A moment hierarchy for spins 5/2 on a 10-site fragment of the simple cubic lattice

All 10 sites have spin s = 5/2. H = Σ J Sᵢ·Sⱼ over 12 bonds:
J = 1 on 1–2, 1–5, 2–6, 3–5, 3–9, 4–5, 4–7, 5–6, 5–8, 5–10, 7–8, 9–10
It has 6.0×10⁷ states and 48 site symmetries. Enclose its ground-state energy E₀.

Bounds are rounded outwards (lower ones down, upper ones up). Gaps and percentages come from the printed bounds.

Luttinger–Tisza. As a matrix, J + diag(μ) ⪰ 0 for μ = 2 on {1,2,3,4,6…10} and 6 on {5}. Then H + ½Σ μSᵢ² is a sum of squares, and E₀ ≥ −½Σ μ s(s+1) = −½(9×2×8.75 + 6×8.75) ≥ −105.000. With s² instead, unentangled states have ⟨H⟩ ≥ −75.000.

Or split H into solvable pieces and their symmetry images, and add up the minima. S(A) sums the spins on the sites A:
  S₅·S(1,3,4,6,8,10) ≥ −(5/2)×(15 + 1) = −40
  S₂·S(1,6) ≥ −(5/2)×(5 + 1) = −15; likewise S₇·S(4,8) and S₉·S(3,10)
So E₀ ≥ −40 − 3×15 = −85. Luttinger–Tisza's optimum would make S₅·S(1,3,4,6,8,10) ≈ −52, below its minimum.

From above, couple spins of sizes a and b to c (a ⊗ b → c), step by step. In a coupled state Sᵢ acts as gᵢS(A) (projection theorem), with g = 1 at first. Joining A to B adds the energy K times the product S(A)·S(B), where K = Σ J gᵢgⱼ over the bonds between them:
  Align S(1,6) to 5: g = 1/2.
  Align S(3,10) to 5: g = 1/2.
  Align S(4,8) to 5: g = 1/2.
  S(1,6) with S₂, 5 ⊗ 5/2 → 5/2: product (8.75 − 30 − 8.75)/2 = −15, K = 2×1×(1/2) = 1, energy −15; g scales by (30 − 15)/8.75 = 12/7 and −5/7.
  S(3,10) with S₉, 5 ⊗ 5/2 → 5/2: product (8.75 − 30 − 8.75)/2 = −15, K = 2×1×(1/2) = 1, energy −15; g scales by (30 − 15)/8.75 = 12/7 and −5/7.
  S(4,8) with S₇, 5 ⊗ 5/2 → 5/2: product (8.75 − 30 − 8.75)/2 = −15, K = 2×1×(1/2) = 1, energy −15; g scales by (30 − 15)/8.75 = 12/7 and −5/7.
  S(3,9,10) with S(4,7,8), 5/2 ⊗ 5/2 → 5: product (30 − 8.75 − 8.75)/2 = 6.25, K = 0, energy 0; g scales by 1/2 and 1/2.
  S(1,2,6) with S(3,4,7,8,9,10), 5/2 ⊗ 5 → 15/2: product (63.75 − 8.75 − 30)/2 = 12.5, K = 0, energy 0; g scales by (8.75 + 12.5)/63.75 = 1/3 and 2/3.
  S(1,2,3,4,6…10) with S₅, 15/2 ⊗ 5/2 → 5: product (30 − 63.75 − 8.75)/2 = −21.25, K = 6×1×(2/7) = 12/7, energy −255/7.
So E₀ ≤ −3×15 − 255/7 = −570/7, with S = 5.

Matrix-product states of spin 5 keeping 10, 30 and 100 multiplets (1 s) certify E₀ ≤ −83.102, −83.1253 and −83.1253. From below, minimize ⟨H⟩ over moments that obey ⟨O†O⟩ ≥ 0 for O in a growing span of operators, and two commutator conditions that any ground state meets. Quadratics are Sᵢ·Sⱼ, Sᵢ×Sⱼ and the symmetric traceless tensors SᵢᵃSⱼᵇ (also with i = j). Gaps are relative to the best trial energy, −83.1253:
  the identity and the 10 spins, which is Luttinger–Tisza with the best μ (7 moments, <0.1 s): E₀ ≥ −105.000, gap 26%
  + quadratics on the 12 bonds (34 moments, <0.1 s): E₀ ≥ −84.352, gap 1.5%
  + quadratics on 30 pairs within distance 2 (65 moments, <0.1 s): E₀ ≥ −83.280, gap 0.19%
  + quadratics on all 45 pairs (86 moments, <0.1 s): E₀ ≥ −83.186, gap 0.073%
  + ⟨[H, Sᵢ·Sⱼ×Sₖ]⟩ = 0 (86 moments, <0.1 s): E₀ ≥ −83.179, gap 0.065%
  + ⟨[O†, [H, O]]⟩ ≥ 0 (86 moments, 0.1 s): E₀ ≥ −83.176, gap 0.061%
  + Sᵢ(Sⱼ·Sₖ) and Sᵢ·Sⱼ×Sₖ on connected sites (208 moments, 0.3 s): E₀ ≥ −83.1268, gap 0.0018%
So −8.31268 ≤ E₀/10 ≤ −8.31253. Entanglement gains at least −75 + 83.1253 = 8.1253, and the enclosure's width, 0.0015, is 0.018% of that.

The quadratics gain 21.814 in reaching −83.186. That bound falls to −84.838 (8% of the gain lost) without Sᵢ·Sⱼ, falls to −98.039 (68% of the gain lost) without Sᵢ×Sⱼ and barely changes without the tensors.

Uncertified mean ⟨Sᵢ·Sⱼ⟩ in the last relaxation (trial state in brackets):
  distance 1: −7.36 (−7.36) on 6 pairs like 1–2, −6.49 (−6.49) on 6 pairs like 1–5
  distance 2: 5.73 (5.73) on 12 pairs like 1–3, 6.25 (6.25) on 3 pairs like 1–6, 5.90 (5.90) on 3 pairs like 2–5
  distance 3: −5.54 (−5.54) on 12 pairs like 1–7
  distance 4: 5.23 (5.23) on 3 pairs like 2–7
The pieces' gap of 2.3% arises as the trial state's unrounded correlations give S₅·S(1,3,4,6,8,10) ≈ −38.9 against −40 and S₂·S(1,6) ≈ −14.73 against −15.

With ⟨H⟩ at most the trial energy, quadratics and commutators certify that in any ground state ⟨Sᵢ·Sⱼ⟩, averaged over the 6 pairs like 1–5, is in [−6.51, −6.47], below the unentangled limit −6.25. Likewise 29.8 ≤ S(S+1) ≤ 30.5, so the total spin is 5. As no loop is frustrated, Lieb–Mattis agrees.